Temple and Schur bounds for Cr₅ as a 5-site fragment of the face-centred cubic lattice

All 5 sites are Cr³⁺ (s = 3/2). H = Σ J Sᵢ·Sⱼ over 5 bonds (model values, cm⁻¹):
J = 15 on 4–5
J = 10 on 1–3, 2–4
J = 8 on 1–4, 3–4
Bound E(S), the lowest energy of total spin S, and find the ground state's spin.

Bounds are rounded outwards (lower ones down, upper ones up), and the squared elements w and the terms of Schur's sum are rounded up. Errors and differences come from the printed numbers.

With S(…) summing spins, H is H₀ = 10 S₁·S₃ + 8 S(1,2,3,5)·S₄ plus V = 2 S₂·S₄ + 7 S₄·S₅. If S(1,3), S(1,3,5) and S(1,2,3,5) have spins a, b and c, H₀ has Kambe's levels ε = 5 a(a+1) − 4 c(c+1) + 4 S(S+1) − 52.5. Piece by piece,
  2 S₄·S(2,5) ≥ −2×(3/2)×(3 + 1) = −12
  5 S₄·S₅ ≥ −5×(3/2)×(3/2 + 1) = −18.75
Pairs in several pieces get their full J: 5 + 2 = 7 on 4–5. So V ≥ −12 − 18.75 = −30.75.

By Weyl, a sector's nth level is at least its nth ε − 30.75; ρ is this bound for n = 2. Its first Kambe state has ⟨H⟩ = η ≥ E, where each bond of V adds J × projection factors × the dot product of the groups it joins. V's squared elements w to other states follow from 6j symbols, and only nonzero ones are listed. Temple gives E ≥ η − Σw/(ρ − η) if η < ρ. The Schur complement gives E ≥ L if L < ρ and Σ w/(ε − 30.75 − L) ≤ η − L.

S = 5/2, 36 multiplets: (a, b, c) = (1, 5/2, 4) at ε = −87.5, (2, 5/2, 4) at −67.5, (2, 7/2, 4) at −67.5, (0, 3/2, 3) at −65.5, …
  η = −87.5 + 2×(3/8)×(−15/2) + 7×(3/8)×(−15/2) = −112.8125, and ρ = −98.25.
  To (1, 3/2, 3) at −55.5: w = 7²×81/112 < 35.44
  To (1, 5/2, 3) at −55.5: w = (5×2 − 3×7)²×81/1792 < 5.47
  Temple: E ≥ −112.8125 − 40.91/14.5625 ≥ −115.622.
  Schur: L = −114.273 works, as 35.44/28.023 + 5.47/28.023 ≤ 1.2647 + 0.1952 = 1.4599 ≤ 1.4605.

S = 3/2, 34 multiplets: (a, b, c) = (0, 3/2, 3) at ε = −85.5, (1, 3/2, 3) at −75.5, (1, 5/2, 3) at −75.5, (0, 3/2, 2) at −61.5, …
  η = −85.5 + 2×(1/2)×(−6) + 7×(1/2)×(−6) = −112.5, and ρ = −106.25.
  To (0, 3/2, 2) at −61.5: w = (2 − 7)²×63/80 < 19.69
  Temple: E ≥ −112.5 − 19.69/6.25 ≥ −115.651.
  Schur: L = −113.43 works, as 19.69/21.18 ≤ 0.9297 ≤ 0.93.

Diagonalization certifies −113.70424 ≤ E(5/2) ≤ −113.70423. Errors from that upper end, relative to η − E ≈ −112.8125 + 113.70423 = 0.89173, with Schur and Ritz keeping the lowest Kambe states exactly:
  Weyl: ≥ −118.25 (510%)
  Temple: ≥ −115.622 (215%)
  1 to 3 states: ≥ −114.273 (64%), ≤ −112.8125 (100%)
  6 to 10 states: ≥ −113.720 (1.8%), ≤ −113.677 (3.1%)
  16 states: ≥ −113.70447 (0.027%), ≤ −113.70372 (0.057%)
Second-order perturbation theory, −112.8125 − 35.44/32 − 5.47/32 ≈ −114.091, is too low by 43% of η − E.

For other spins Weyl gives E(7/2) ≥ −110.25 from (2, 7/2, 5), E(1/2) ≥ −104.25 from (0, 3/2, 2), E(9/2) ≥ −92.25 from (3, 9/2, 6), and no less for the rest. So S = 5/2 is lowest, by between −113.43 + 113.70423 = 0.27423 and −112.5 + 113.70424 = 1.20424 cm⁻¹.